A lower bound worked in full for nitroethylene (C₂H₃NO₂) with C1–C2 at 1.9 Å, (4e, 4o)

The model geometry is planar Cs, with these bond lengths in Å: C1–C2 1.32; C2–N 1.44; N–O1 1.21; N–O2 1.21; C1–H1 1.08; C1–H2 1.08; C2–H3 1.08. Angles: N–C2–C1 121°, O1–N–C2 116°, O2–N–C2 118°, H3–C2–C1 126°, H1–C1–C2 120°, H2–C1–C2 122°. Dihedrals: O1–N–C2–C1 180°, N–C2–C1–H1 0°. From there C1–C2 is set to 1.9 Å, the pieces moving rigidly. H is the Coulomb Hamiltonian of 4 electrons in the 4 natural orbitals of a ¹A′ CASSCF/6-31G solution, with 17 inner orbitals (15 a′, 2 a″) kept full.

Orbitals (Cs labels; main atomic weights):
1 (a′): σ(C1–C2); C2 2p 37%, C1 2p 37%
2 (a″): π(C1–C2); C2 2p 51%, C1 2p 45%
3 (a″): π*(C1–C2); C1 2p 55%, C2 2p 42%
4 (a′): σ*(C1–C2); C1 2p 36%, C2 2p 27%, C2 2s 17%

With E_pq = Σ_σ a†_pσ a_qσ, and leaving out the constant energy of the nuclei and inner orbitals, H = Σ h_pq E_pq + ½ Σ (pq|rs)(E_pq E_rs − δ_qr E_ps). The integrals below, rounded to whole millihartrees (mEh), define this finite model, whose lower bounds say nothing about the continuum. Those not related to them by permutation symmetry are zero.
h₁₁ = −1959, h₂₂ = −1534, h₃₃ = −1454, h₄₄ = −1525, h₁₄ = 38, h₂₃ = −28
(11|11) = 561, (22|22) = 392, (33|33) = 430, (44|44) = 571, (11|22) = 417, (11|33) = 422, (11|44) = 550, (22|33) = 404, (22|44) = 427, (33|44) = 445
(12|12) = 37, (13|13) = 19, (14|14) = 163, (23|23) = 158, (24|24) = 26, (34|34) = 34
(11|14) = −16, (11|23) = 5, (12|13) = 2, (12|24) = −3, (12|34) = −33, (13|24) = −22, (14|22) = −13, (14|23) = −126, (14|33) = 7, (14|44) = −3, (22|23) = 9, (23|33) = −16, (23|44) = −7

Enclose its lowest singlet energy E by a trial state and a certificate short enough to check.

Energy bounds are rounded outwards (lower ones down, upper ones up), and floors on eigenvalues are rounded down. Gaps come from the printed energies.

The determinant Φ with occupations |2200⟩ has E₀ = 2h₁₁ + 2h₂₂ + (11|11) + (22|22) + 4(11|22) − 2(12|12) = −4439. These orthogonal functions have its spin:
E₃₂²Φ/2, with coupling to Φ (23|23) = 158, lies −2h₂₂ + 2h₃₃ − (22|22) + (33|33) − 4(11|22) + 4(11|33) + 2(12|12) − 2(13|13) = 254 above it
E₄₁²Φ/2, with coupling to Φ (14|14) = 163, lies −2h₁₁ + 2h₄₄ − (11|11) + (44|44) − 4(11|22) + 4(22|44) + 2(12|12) − 2(24|24) = 940 above it
E₃₂E₄₁Φ, with squared norm 4 and coupling to Φ −2(13|24) + 4(14|23) = −460
E₃₁²E₄₂²Φ/4, with coupling to Φ 0
On Φ and these, H − E₀ has the lower triangle [0; 158, 254; 163, 0, 940; −460, −438, −438, 3580; 0, 163, 158, −460, 1194]. The coefficients 1, −0.39, −0.14, 0.07, 0.09 give E ≤ −4439 − 137.7298/1.1994 ≤ −4553.83. Full CI, which is numerically exact, gives E ≤ −4563.118, so the correlation energy E₀ − E is 124.118 mEh.

On 4 electrons, H is a sum over pairs of K = (h + h′)/3 + v, where h and h′ act on the pair's two electrons and v is their repulsion. A singlet has on average 3 singlet and 3 triplet pairs. Each costs at least K's lowest eigenvalue for its spin (the D condition). The normalized pair 11 has 2×(−1959)/3 + 561 = −745.0, and 12 has (−1959 − 1534)/3 + 417 ± 37. Here are K's blocks, as rounded lower triangles, each with a floor on its eigenvalues that was proved by exact elimination.
Singlet 11, 14, 22, 23, 33, 44: [−745.0; −4.7, −448.3; 37.0, −4.2, −630.7; 2.8, −55.0, −0.5, −434.0; 19.0, 0, 158.0, −35.8, −539.3; 163.0, 13.7, 26.0, 0, 34.0, −445.7] ≥ −821.4
Singlet 12, 13, 24, 34: [−710.3; −2.3, −696.7; −3.3, −159.0, −566.7; −148.0, 19.7, −16.3, −514.0] ≥ −803.7
Triplet 12, 13, 24, 34: [−784.3; −6.3, −734.7; −2.7, 93.0, −618.7; 104.0, −19.7, −16.3, −582.0] ≥ −828.4
Triplet 14, 23: [−774.3; −11.0, −750.0] ≥ −778.6
So E ≥ −3×821.4 − 3×828.4 = −4949.4, a gap of 311% of the correlation energy.

Holes give the Q condition. The full shell has the Fock elements F₁₁ = −1959 + 561 + 2×417 − 37 + 2×422 − 19 + 2×550 − 163 = 1161, F₂₂ = −1534 + 392 + 2×417 − 37 + 2×404 − 158 + 2×427 − 26 = 1133, F₃₃ = −1454 + 430 + 2×422 − 19 + 2×404 − 158 + 2×445 − 34 = 1307, F₄₄ = −1525 + 571 + 2×550 − 163 + 2×427 − 26 + 2×445 − 34 = 1667, F₁₄ = 10 and F₂₃ = −41, and the energy tr(h + F) = −1204. Its 4 holes have −F for h and the same repulsion, and form 3 singlet and 3 triplet pairs.
Singlet 11, 14, 22, 23, 33, 44: [−213.0; −27.3, −229.7; 37.0, −4.2, −363.3; 2.8, −55.0, 32.1, −251.3; 19.0, 0, 158.0, −3.3, −441.3; 163.0, −9.0, 26.0, 0, 34.0, −540.3] ≥ −612.7
Singlet 12, 13, 24, 34: [−310.7; 20.7, −381.7; −19.3, −159.0, −480.3; −148.0, 3.7, 6.7, −512.3] ≥ −600.5
Triplet 12, 13, 24, 34: [−384.7; 16.7, −419.7; 13.3, 93.0, −532.3; 104.0, −3.7, 6.7, −580.3] ≥ −626.4
Triplet 14, 23: [−555.7; −11.0, −567.3] ≥ −574.0
So E ≥ −1204 − 3×612.7 − 3×626.4 = −4921.3, a gap of 289%.

Subtracting squares first does better. Let γ_pq = ⟨E_pq⟩ and Γ_pq,rs = Σ_στ ⟨a†_pσ a†_qτ a_sτ a_rσ⟩ = Γ_qp,sr = Γ_rs,pq in a real state, so that ⟨H⟩ = Σ h_pq γ_pq + ½ Σ (pr|qs) Γ_pq,rs. ‖B‖² is ⟨B†B⟩ summed over any spin components, P†_pq = a†_p↑a†_q↓ + a†_q↑a†_p↓ (one term if p = q), T†_pq creates a normalized triplet pair, and σ_pq = a†_p σ a_q with Pauli's matrices.
s₁ = ‖E₁₄ − 0.78E₂₃ − 0.49E₃₂ + 0.27E₄₁‖² = 0.0729γ₁₁ + 0.2401γ₂₂ + 0.6084γ₃₃ + γ₄₄ + 1.0729Γ₁₄,₄₁ + 0.8485Γ₂₃,₃₂ + 0.54Γ₁₁,₄₄ − 1.4012Γ₁₂,₄₃ − 1.8246Γ₁₃,₄₂ + 0.7644Γ₂₂,₃₃
s₂ = ‖T†₁₄‖² = 3 − 1.5γ₁₁ − 1.5γ₄₄ + 0.5Γ₁₄,₁₄ − 0.5Γ₁₄,₄₁
s₃ = ‖P†₁₁ + 0.41P†₂₂ + 0.19P†₄₄ + 0.15P†₃₃‖² = 1.2267 − γ₁₁ − 0.1681γ₂₂ − 0.0225γ₃₃ − 0.0361γ₄₄ + 0.5Γ₁₁,₁₁ + 0.08405Γ₂₂,₂₂ + 0.01125Γ₃₃,₃₃ + 0.01805Γ₄₄,₄₄ + 0.41Γ₁₁,₂₂ + 0.15Γ₁₁,₃₃ + 0.19Γ₁₁,₄₄ + 0.0615Γ₂₂,₃₃ + 0.0779Γ₂₂,₄₄ + 0.0285Γ₃₃,₄₄
s₄ = ‖E₁₂ − 0.57E₄₃ + 0.29E₁₃‖² = γ₂₂ + 0.409γ₃₃ + 0.58γ₂₃ + Γ₁₂,₂₁ + 0.0841Γ₁₃,₃₁ + 0.3249Γ₃₄,₄₃ + 0.58Γ₁₂,₃₁ − 1.14Γ₁₃,₂₄ − 0.3306Γ₁₃,₃₄
s₅ = ‖E₃₄ + 0.87E₂₄ − 0.38E₂₁ − 0.13E₃₁‖² = 0.1613γ₁₁ + 1.7569γ₄₄ − 0.9212γ₁₄ + 0.1444Γ₁₂,₂₁ + 0.0169Γ₁₃,₃₁ + 0.7569Γ₂₄,₄₂ + Γ₃₄,₄₃ − 0.6612Γ₁₂,₂₄ + 0.0988Γ₁₂,₃₁ − 0.2262Γ₁₂,₃₄ − 0.76Γ₁₃,₂₄ − 0.26Γ₁₃,₃₄ + 1.74Γ₂₄,₄₃
s₆ = ‖E₁₄ − 0.19E₃₂ + 0.18E₃₃ + 0.17E₄₁‖² = 0.0289γ₁₁ + 0.0361γ₂₂ + 0.0324γ₃₃ + γ₄₄ − 0.0684γ₂₃ + 1.0289Γ₁₄,₄₁ + 0.0361Γ₂₃,₃₂ + 0.0324Γ₃₃,₃₃ + 0.34Γ₁₁,₄₄ − 0.38Γ₁₂,₄₃ − 0.0646Γ₁₃,₄₂ + 0.4212Γ₁₃,₄₃ − 0.0684Γ₂₃,₃₃
s₇ = ‖σ₄₄ + 0.61σ₃₃‖² = 1.1163γ₃₃ + 3γ₄₄ − 1.1163Γ₃₃,₃₃ − 1.22Γ₃₄,₃₄ − 2.44Γ₃₄,₄₃ − 3Γ₄₄,₄₄
s₈ = ‖E₁₃ − 0.31E₁₂ − 0.03E₄₃‖² = 0.0961γ₂₂ + 1.0009γ₃₃ − 0.62γ₂₃ + 0.0961Γ₁₂,₂₁ + Γ₁₃,₃₁ + 0.0009Γ₃₄,₄₃ − 0.62Γ₁₂,₃₁ + 0.0186Γ₁₃,₂₄ − 0.06Γ₁₃,₃₄
s₉ = ‖P†₂₃ + 0.8P†₂₂‖² = 2.64 − 1.64γ₂₂ − γ₃₃ − 1.6γ₂₃ + 0.32Γ₂₂,₂₂ + Γ₂₃,₂₃ + Γ₂₃,₃₂ + 1.6Γ₂₂,₂₃

In ⟨H⟩ − 136s₁ − 98.3s₂ − 80s₃ − 26.6s₄ − 24s₅ − 58s₆ − 30.5s₇ − 16s₈ − 7.6s₉, these coefficients change:
constant: −3×98.3 − 1.2267×80 − 2.64×7.6 = −413.1
γ₁₁: −1959 − 0.0729×136 + 1.5×98.3 + 80 − 0.1613×24 − 0.0289×58 ≈ −1747.01
γ₂₂: −1534 − 0.2401×136 + 0.1681×80 − 26.6 − 0.0361×58 − 0.0961×16 + 1.64×7.6 ≈ −1570.97
γ₃₃: −1454 − 0.6084×136 + 0.0225×80 − 0.409×26.6 − 0.0324×58 − 1.1163×30.5 − 1.0009×16 + 7.6 ≈ −1590.16
γ₄₄: −1525 − 136 + 1.5×98.3 + 0.0361×80 − 1.7569×24 − 58 − 3×30.5 ≈ −1702.33
γ₁₄: 76 + 0.9212×24 ≈ 98.11
γ₂₃: −56 − 0.58×26.6 + 0.0684×58 + 0.62×16 + 1.6×7.6 ≈ −45.38
Γ₁₁,₁₁: 280.5 − 0.5×80 = 240.5
Γ₁₂,₂₁: 37 − 26.6 − 0.1444×24 − 0.0961×16 ≈ 5.4
Γ₁₃,₃₁: 19 − 0.0841×26.6 − 0.0169×24 − 16 ≈ 0.36
Γ₁₄,₁₄: 550 − 0.5×98.3 = 500.85
Γ₁₄,₄₁: 163 − 1.0729×136 + 0.5×98.3 − 1.0289×58 ≈ 6.56
Γ₂₂,₂₂: 196 − 0.08405×80 − 0.32×7.6 ≈ 186.84
Γ₂₃,₂₃: 404 − 7.6 = 396.4
Γ₂₃,₃₂: 158 − 0.8485×136 − 0.0361×58 − 7.6 ≈ 32.91
Γ₂₄,₄₂: 26 − 0.7569×24 ≈ 7.83
Γ₃₃,₃₃: 215 − 0.01125×80 − 0.0324×58 + 1.1163×30.5 ≈ 246.27
Γ₃₄,₃₄: 445 + 1.22×30.5 = 482.21
Γ₃₄,₄₃: 34 − 0.3249×26.6 − 24 + 2.44×30.5 − 0.0009×16 ≈ 75.76
Γ₄₄,₄₄: 285.5 − 0.01805×80 + 3×30.5 ≈ 375.56
Γ₁₁,₂₂: 37 − 0.41×80 = 4.2
Γ₁₁,₃₃: 19 − 0.15×80 = 7
Γ₁₁,₄₄: 163 − 0.54×136 − 0.19×80 − 0.34×58 = 54.64
Γ₁₂,₂₄: −6 + 0.6612×24 ≈ 9.87
Γ₁₂,₃₁: 4 − 0.58×26.6 − 0.0988×24 + 0.62×16 ≈ −3.88
Γ₁₂,₃₄: −44 + 0.2262×24 ≈ −38.57
Γ₁₂,₄₃: −252 + 1.4012×136 + 0.38×58 ≈ −39.4
Γ₁₃,₂₄: −66 + 1.14×26.6 + 0.76×24 − 0.0186×16 ≈ −17.73
Γ₁₃,₃₄: 0.3306×26.6 + 0.26×24 + 0.06×16 ≈ 15.99
Γ₁₃,₄₂: −252 + 1.8246×136 + 0.0646×58 ≈ −0.11
Γ₁₃,₄₃: 14 − 0.4212×58 ≈ −10.43
Γ₂₂,₂₃: 18 − 1.6×7.6 = 5.84
Γ₂₂,₃₃: 158 − 0.7644×136 − 0.0615×80 ≈ 49.12
Γ₂₂,₄₄: 26 − 0.0779×80 ≈ 19.77
Γ₂₃,₃₃: −32 + 0.0684×58 ≈ −28.03
Γ₂₄,₄₃: −1.74×24 = −41.76
Γ₃₃,₄₄: 34 − 0.0285×80 = 31.72
Sharing each, unrounded, among its equal moments gives new integrals, and a new K.
Singlet 11, 14, 22, 23, 33, 44: [−683.67; 0.50, −642.37; 4.20, −4.24, −673.63; 2.83, −55.00, −6.57, −624.40; 7.00, 0, 49.12, −30.52, −567.57; 54.64, 18.88, 19.77, 0, 31.72, −383.77] ≥ −693.58
Singlet 12, 13, 24, 34: [−683.60; −4.50, −690.03; 8.29, −8.92, −656.27; −38.98, 19.13, −35.44, −539.52] ≥ −693.60
Triplet 12, 13, 24, 34: [−694.39; −0.62, −690.75; 1.58, −8.81, −671.93; 0.41, −3.14, 6.32, −691.05] ≥ −694.51
Triplet 14, 23: [−655.49; −11.00, −690.22] ≥ −693.42
So E ≥ −413.1 − 3×693.60 − 3×694.51 = −4577.43, a gap of 12%, and with the short trial state −4577.43 ≤ E ≤ −4553.83.

What each square buys, with the weights optimized afresh each time:
square | E ≥ with those up to it | E ≥ with all but it
s₁ | −4770 | −4832
s₂ | −4667.9 | −4653.2
s₃ | −4637.0 | −4631.9
s₄ | −4598.0 | −4603.0
s₅ | −4595.5 | −4582.5
s₆ | −4593.5 | −4586.8
s₇ | −4586.1 | −4589.7
s₈ | −4582.4 | −4586.1
s₉ | −4577.1 | −4582.4

A semidefinite program over all squares of aa, a†a† and a†a (DQG) certifies −4568.63 (a gap of 4.4%, in 0.02 s). Adding T1 and T2′, the sums of two squares of cubic operators whose three-electron terms cancel, gives −4563.623 (a gap of 0.41%, in 0.05 s).